Magnetization steps of spins 1 on a wheel of 8 with spokes to alternate sites

All 9 sites have spin s = 1. H = Σ J Sᵢ·Sⱼ over 12 bonds:
J = 1 on 1–2, 1–8, 1–9, 2–3, 3–4, 3–9, 4–5, 5–6, 5–9, 6–7, 7–8, 7–9
Bound the lowest energy E(S) of each total spin. With M the total Sᶻ, which M are provably the ground state's in H − hM?

Bounds on E(S) are rounded outwards (lower ones down, upper ones up). Gaps, steps and percentages come from the printed numbers.

The polarized state has E(9) = 12×1 = 12. A magnon Σ uᵢS⁻ᵢ lowers this by ε if εuᵢ = Σⱼ J sⱼ(uᵢ − uⱼ). Here Σⱼ J sⱼ is 3 on {1,3,5,7}, 2 on {2,4,6,8} and 4 on {9}, which leads to ε(ε − 1)²(ε − 2)(ε − 3)²(ε − 4)²(ε − 6) = 0. The largest ε is 6. With each spin split into 2s spins 1/2, magnons are bosons whose hard cores and SᶻSᶻ repulsion (J > 0) only raise the energy, so E(9 − k) ≥ 12 − 6k, and ε is the saturation field. A mode with this ε has u = 2 on {1,3,5,7}, −1 on {2,4,6,8} and −4 on {9}.

For S = 3, split H − 2M into solvable pieces, whose minima add up to a lower bound. S(A) sums the spins on the sites A, and a ⊗ b → c gives the sizes of two spins and of their sum. M′ is a piece's own M:
  0.25 S₁·S₂ − 0.25M′ is least at 1 ⊗ 1 → 0: 0.25×(−2) − 0.25×0 = −0.5; likewise S₁·S₈, S₂·S₃, S₃·S₄, S₄·S₅, S₅·S₆, S₆·S₇ and S₇·S₈
  0.25 S₁·S(2,8) − 0.5M′ is least at 1 ⊗ 2 → 1: 0.25×(−3) − 0.5×1 = −1.25; likewise S₃·S(2,4), S₅·S(4,6) and S₇·S(6,8)
  0.5 S(1,3)·S(2,9) − 0.5M′ is least at 2 ⊗ 2 → 0: 0.5×(−6) − 0.5×0 = −3; likewise S(1,7)·S(8,9), S(3,5)·S(4,9) and S(5,7)·S(6,9)
Bonds in several pieces get their full J: 0.5 + 2×0.25 = 1 on 1–2; 2×0.5 = 1 on 1–9 (and bonds equivalent by symmetry). The pieces' fields total 3×0.5 + 2×0.25 = 2 on 1…8; 4×0.5 = 2 on 9. The sum is −8×0.5 − 4×1.25 − 4×3 = −21, so at M = S, E(S) ≥ −21 + 2S.

A moment bound minimizes ⟨H⟩ requiring only ⟨O†O⟩ ≥ 0 for spin polynomials O of a given degree (at degree 3, scalars and vectors on connected sites), and that S² acts as S(S+1) in the moments used. From degree 2 it also uses two facts about a sector's lowest state: ⟨[H, Sᵢ·Sⱼ×Sₖ]⟩ = 0, and ⟨[O, [H, O]]⟩ ≥ 0 for O = Σ c Sᵢ·Sⱼ. At S = 3 the sizes are 8 (<0.1 s), 113 (0.1 s) and 422 (0.3 s) moments. Certified bounds on E(S), with the pieces retuned for each S:
S | multiplets | magnons ≥ | pieces ≥ | degree 1 ≥ | degree 2 ≥ | degree 3 ≥ | trial ≤
8 | 8 | 6.000 | 6.000 | −3.983 | 5.906 | 5.999 | 6.000
7 | 36 | 0.000 | 0.117 | −8.638 | 0.776 | 0.951 | 0.967
6 | 111 | −6.000 | −4.824 | −12.666 | −3.515 | −3.305 | −3.262
5 | 258 | −12.000 | −9.000 | −16.090 | −7.139 | −6.928 | −6.877
4 | 468 | −18.000 | −12.200 | −18.927 | −10.141 | −9.952 | −9.899
3 | 672 | −24.000 | −15.000 | −21.187 | −12.535 | −12.384 | −12.337
2 | 750 | −30.000 | −16.000 | −22.876 | −14.325 | −14.219 | −14.182
1 | 603 | −36.000 | −16.000 | −24.001 | −15.486 | −15.432 | −15.422
0 | 232 | −42.000 | −16.000 | −20.844 | −14.158 | −13.964 | −13.844

Relative to the spectrum's width, about 12 + 15.422 = 27.422, the worst gaps to the trial energies are 103% for magnons (at S = 0), 9.7% for pieces (at S = 3), 36% for degree 1 (at S = 8), 1.1% for degree 2 (at S = 0) and 0.44% for degree 3 (at S = 0).

M = S is lowest wherever its trial energy − hS is below the lower bound − hS′ of every other spin S′. That proves these steps below saturation:
  M = 1 between h = 0 and −14.219 + 15.422 = 1.203
  M = 2 between h = −14.182 + 15.432 = 1.25 and −12.384 + 14.182 = 1.798
  M = 3 between h = −12.337 + 14.219 = 1.882 and −9.952 + 12.337 = 2.385
  M = 4 between h = −9.899 + 12.384 = 2.485 and −6.928 + 9.899 = 2.971
  M = 5 between h = −6.877 + 9.952 = 3.075 and −3.305 + 6.877 = 3.572
  M = 6 between h = −3.262 + 6.928 = 3.666 and 0.951 + 3.262 = 4.213
  M = 7 between h = 0.967 + 3.305 = 4.272 and 6 − 0.967 = 5.033
  M = 8 between h = 6 − 0.951 = 5.049 and 12 − 6 = 6
The widest of these, at 1/9 of the full M, spans 20% of the saturation field. With the upper and lower bounds swapped, the same test shows that S = 0 is never lowest at any h ≥ 0. The graph is bipartite, so Lieb–Mattis gives S = 1 at h = 0 without any numerics.